Density-matrix bounds for HAlSH as the Al–S bond stretches, (7e, 7o)

The model geometry is planar Cs, with these bond lengths in Å: Al–S 2.20; Al–H1 1.61; S–H2 1.35. Angles: H1–Al–S 117°, H2–S–Al 94°. Dihedral: H1–Al–S–H2 0°. From there Al–S is set to r = 1.9, 2.2, 2.6, 3.2 and 3.7 Å, the pieces moving rigidly. At each point H is the Coulomb Hamiltonian of 7 electrons in the 7 natural orbitals of a ²A′ CASSCF/cc-pVDZ solution, with 12 inner orbitals (10 a′, 2 a″) kept full. This finite model is defined by its integrals in double precision, and its lower bounds say nothing about the continuum.

Orbitals at 2.2 Å (Cs labels; main atomic weights; outer means beyond the valence shells):
1 (a″): S 3pπ
2 (a′): σ(Al–S, Al–H1); S 3p 35%, Al 3s 28%, H1 1s 23%
3 (a′): σ(Al–S, Al–H1); S 3p 41%, H1 1s 32%
4 (a′): on Al; Al 3p 56%, Al 3s 35%
5 (a′): σ*(Al–H1); Al 3p 29%, H1 1s 29%, Al 3s 19%, non-valence 15%
6 (a″): outer S d
7 (a′): partly outer

E(r) is H's lowest doublet eigenvalue, in millihartree (mEh) from −640.620 hartree. The correlation energy will mean its depth below Φ, the high-spin determinant of these orbitals with most weight in that state. How do the lower bounds hold up along this path, and what do they prove about its shape?

Energy bounds are rounded outwards (lower ones down, upper ones up). The gaps and percentages that follow come from the printed numbers.

⟨H⟩ is linear in the one- and two-electron density matrices (the moments), so its minimum under conditions that every state obeys is a lower bound, here certified in interval arithmetic. The minimizing moments are called the optimum. With annihilators a, occupations n = a†a and their total N, ⟨B†B⟩ ≥ 0 for any linear combination B of monomials aa (D), a†a† (Q) or a†a (G). For aaa (T1) or a†aa (T2), the three-electron terms cancel in ⟨B†B + BB†⟩ ≥ 0. With S_z = S = 1/2, the sum rules are ⟨X(N↑ − 4)⟩ = ⟨X(N↓ − 3)⟩ = ⟨XS₊⟩ = 0 for X = 1 or a†a.

Full CI gives the trial state Ψ (²A′), which is numerically exact, so the gaps below are the lower bounds' own slack.
r | natural occupations | weight of Φ | correlation energy | E ≤
1.9 Å | 1.98 1.98 1.98 1.00 0.02 0.02 0.01 | 0.97 | 42.5 | −2.098
2.2 Å | 1.98 1.98 1.97 1.00 0.03 0.02 0.02 | 0.97 | 43.1 | −42.776
2.6 Å | 1.98 1.98 1.97 1.00 0.03 0.02 0.02 | 0.96 | 45.1 | −22.936
3.2 Å | 1.99 1.98 1.91 1.01 0.08 0.02 0.01 | 0.92 | 54.1 | 28.271
3.7 Å | 1.99 1.98 1.90 1.00 0.10 0.02 0.01 | 0.92 | 41.2 | 46.928

Lower bounds, with each gap as a share of the correlation energy:
r | DQ | DQG | DQG+T1 | DQG+T1+T2
1.9 Å | −79.4 (182%) | −4.34 (5.3%) | −2.496 (0.94%) | −2.123 (0.059%)
2.2 Å | −120.1 (179%) | −44.80 (4.7%) | −43.205 (1.0%) | −42.809 (0.077%)
2.6 Å | −102.5 (176%) | −25.62 (6.0%) | −23.528 (1.3%) | −22.972 (0.080%)
3.2 Å | −59.8 (163%) | 24.61 (6.8%) | 27.279 (1.8%) | 28.210 (0.11%)
3.7 Å | −50.4 (236%) | 44.88 (5.0%) | 46.616 (0.76%) | 46.909 (0.046%)
mean seconds | 0.5 | 0.8 | 1.4 | 10

Next is the DQG optimum, uncertified. An eigenvalue is the least value of a condition's mean square over B with coefficients of norm 1 (– if above −10⁻⁵).
r | DQG gap | largest difference from Ψ's occupations | T1 eigenvalue | T2 eigenvalue | gap closed by T1
1.9 Å | 2.242 | 0.0020 | −0.0030 | −0.0046 | 82%
2.2 Å | 2.024 | 0.0033 | −0.0035 | −0.0053 | 79%
2.6 Å | 2.684 | 0.0050 | −0.0042 | −0.0061 | 78%
3.2 Å | 3.661 | 0.011 | −0.0073 | −0.0095 | 73%
3.7 Å | 2.048 | 0.020 | −0.0044 | −0.0084 | 85%

At 2.2 Å, Ψ has the leading weights |2221000⟩ 0.968, |2111101⟩ 0.0049, |2201200⟩ 0.0032 (digits are occupations of that point's natural orbitals, in order). The DQG optimum violates T1, for example on orbitals 1 [S 3pπ], 2, 3 [σ(Al–S, Al–H1)], 5 [σ*(Al–H1)], 6 [outer S d] and 7 [partly outer]. Take B₁ = a₅↑a₃↓a₁↑, B₂ = a₇↑a₂↓a₁↑ and B₃ = a₆↑a₁↓a₁↑ (braces are anticommutators).
rounded mean of | Ψ | DQG
{B₁†, B₁} = n₁↑n₃↓n₅↑ + (1−n₁↑)(1−n₃↓)(1−n₅↑) = 1 − n₁↑ − n₃↓ − n₅↑ + n₁↑n₃↓ + n₁↑n₅↑ + n₃↓n₅↑ | 0.0064 | 0.0061
{B₂†, B₂} = n₁↑n₂↓n₇↑ + (1−n₁↑)(1−n₂↓)(1−n₇↑) | 0.0045 | 0.0055
{B₃†, B₃} = n₁↑n₁↓n₆↑ + (1−n₁↑)(1−n₁↓)(1−n₆↑) | 0.0034 | 0.0007
{B₁†, B₂} = [n₁↑ + (1−n₁↑)]a†₃↓a†₅↑a₇↑a₂↓ = a†₃↓a†₅↑a₇↑a₂↓ | −0.0035 | −0.0031
{B₁†, B₃} = [n₁↑ + (1−n₁↑)]a†₃↓a†₅↑a₆↑a₁↓ = a†₃↓a†₅↑a₆↑a₁↓ | −0.0014 | −0.0021
{B₂†, B₃} = [n₁↑ + (1−n₁↑)]a†₂↓a†₇↑a₆↑a₁↓ = a†₂↓a†₇↑a₆↑a₁↓ | −0.0015 | −0.0024
For B = B₁ + B₂ + 2B₃, the last column gives ⟨B†B + BB†⟩ = 0.0061 + 0.0055 + 4×0.0007 − 2×0.0031 − 4×0.0021 − 4×0.0024 = −0.0098, against 0.0059 in Ψ. Alone, this 3×3 block gives E ≥ −44.725, closing 3.7% of the gap.

That optimum also violates T2, for example on orbitals 1 [S 3pπ], 2 [σ(Al–S, Al–H1)], 6 [outer S d] and 7 [partly outer]. Take B₁ = a†₆↓a₆↑a₂↓ and B₂ = a†₇↑a₆↑a₁↑.
rounded mean of | Ψ | DQG
{B₁†, B₁} = n₂↓n₆↑(1−n₆↓) + (1−n₂↓)(1−n₆↑)n₆↓ = n₆↓ + n₂↓n₆↑ − n₂↓n₆↓ − n₆↑n₆↓ | 0.0043 | 0.0026
{B₂†, B₂} = n₁↑n₆↑(1−n₇↑) + (1−n₁↑)(1−n₆↑)n₇↑ | 0.0034 | 0.0009
{B₁†, B₂} = −[n₆↑ + (1−n₆↑)]a†₂↓a†₇↑a₆↓a₁↑ = −a†₂↓a†₇↑a₆↓a₁↑ | −0.0021 | −0.0028
In the last column the cross term's size exceeds the Cauchy–Schwarz limit √(0.0026×0.0009) = 0.0015. For B = B₁ + B₂, ⟨B†B + BB†⟩ = 0.0026 + 0.0009 − 2×0.0028 = −0.0021, against 0.0035 in Ψ. Alone, this 2×2 block gains next to nothing.

At 3.2 Å, where the DQG gap is largest in mEh, Ψ has the leading weights |2221000⟩ 0.922, |2211100⟩ 0.022, |2201200⟩ 0.019. The DQG optimum violates T1, for example on orbitals 2 [σ(Al–H1)], 5 [σ*(Al–S)] and 6 [σ*(Al–H1)]. For B = a₆↑a₅↑a₂↓, {B†, B} = n₂↓n₅↑n₆↑ + (1−n₂↓)(1−n₅↑)(1−n₆↑) = 1 − n₂↓ − n₅↑ − n₆↑ + n₂↓n₅↑ + n₂↓n₆↑ + n₅↑n₆↑ has the mean 0.001 in Ψ, but −0.002 in that optimum. Alone, this inequality gives E ≥ 24.63, closing 0.5% of the gap.

That optimum also violates T2, for example on orbitals 1 [S 3pπ], 6 [σ*(Al–H1)] and 7 [partly outer]. For B = a†₆↑a₇↑a₁↑, {B†, B} = n₁↑(1−n₆↑)n₇↑ + (1−n₁↑)n₆↑(1−n₇↑) = n₆↑ − n₁↑n₆↑ + n₁↑n₇↑ − n₆↑n₇↑ has the mean 0.0005 in Ψ, but −0.0015 in that optimum. Alone, this inequality gains next to nothing.

At 3.7 Å, Ψ has the leading weights |2221000⟩ 0.920, |2201200⟩ 0.032, |2211100⟩ 0.028. The DQG optimum violates T1, for example on orbitals 1 [S 3pπ], 2 [σ(Al–H1)] and 7 [outer S p]. For B = a₇↓a₂↓a₁↑, {B†, B} = n₁↑n₂↓n₇↓ + (1−n₁↑)(1−n₂↓)(1−n₇↓) = 1 − n₁↑ − n₂↓ − n₇↓ + n₁↑n₂↓ + n₁↑n₇↓ + n₂↓n₇↓ has the mean 0.001 in Ψ, but −0.002 in that optimum. Alone, this inequality gains next to nothing.

One point's lower bound and another's upper bound enclose E(3.7 Å) − E(2.2 Å), which the trial energies put at 89.704.
conditions | at least | at most | width over that
DQG | 44.88 − (−42.776) = 87.656 | 46.928 − (−44.80) = 91.728 | 4.5%
DQG+T1 | 46.616 − (−42.776) = 89.392 | 46.928 − (−43.205) = 90.133 | 0.83%
DQG+T1+T2 | 46.909 − (−42.776) = 89.685 | 46.928 − (−42.809) = 89.737 | 0.058%
DQG proves that 2.2 Å is the lowest of these points in this orbital space, whereas DQ cannot rule out 1.9 Å, 2.6 Å, 3.2 Å or 3.7 Å.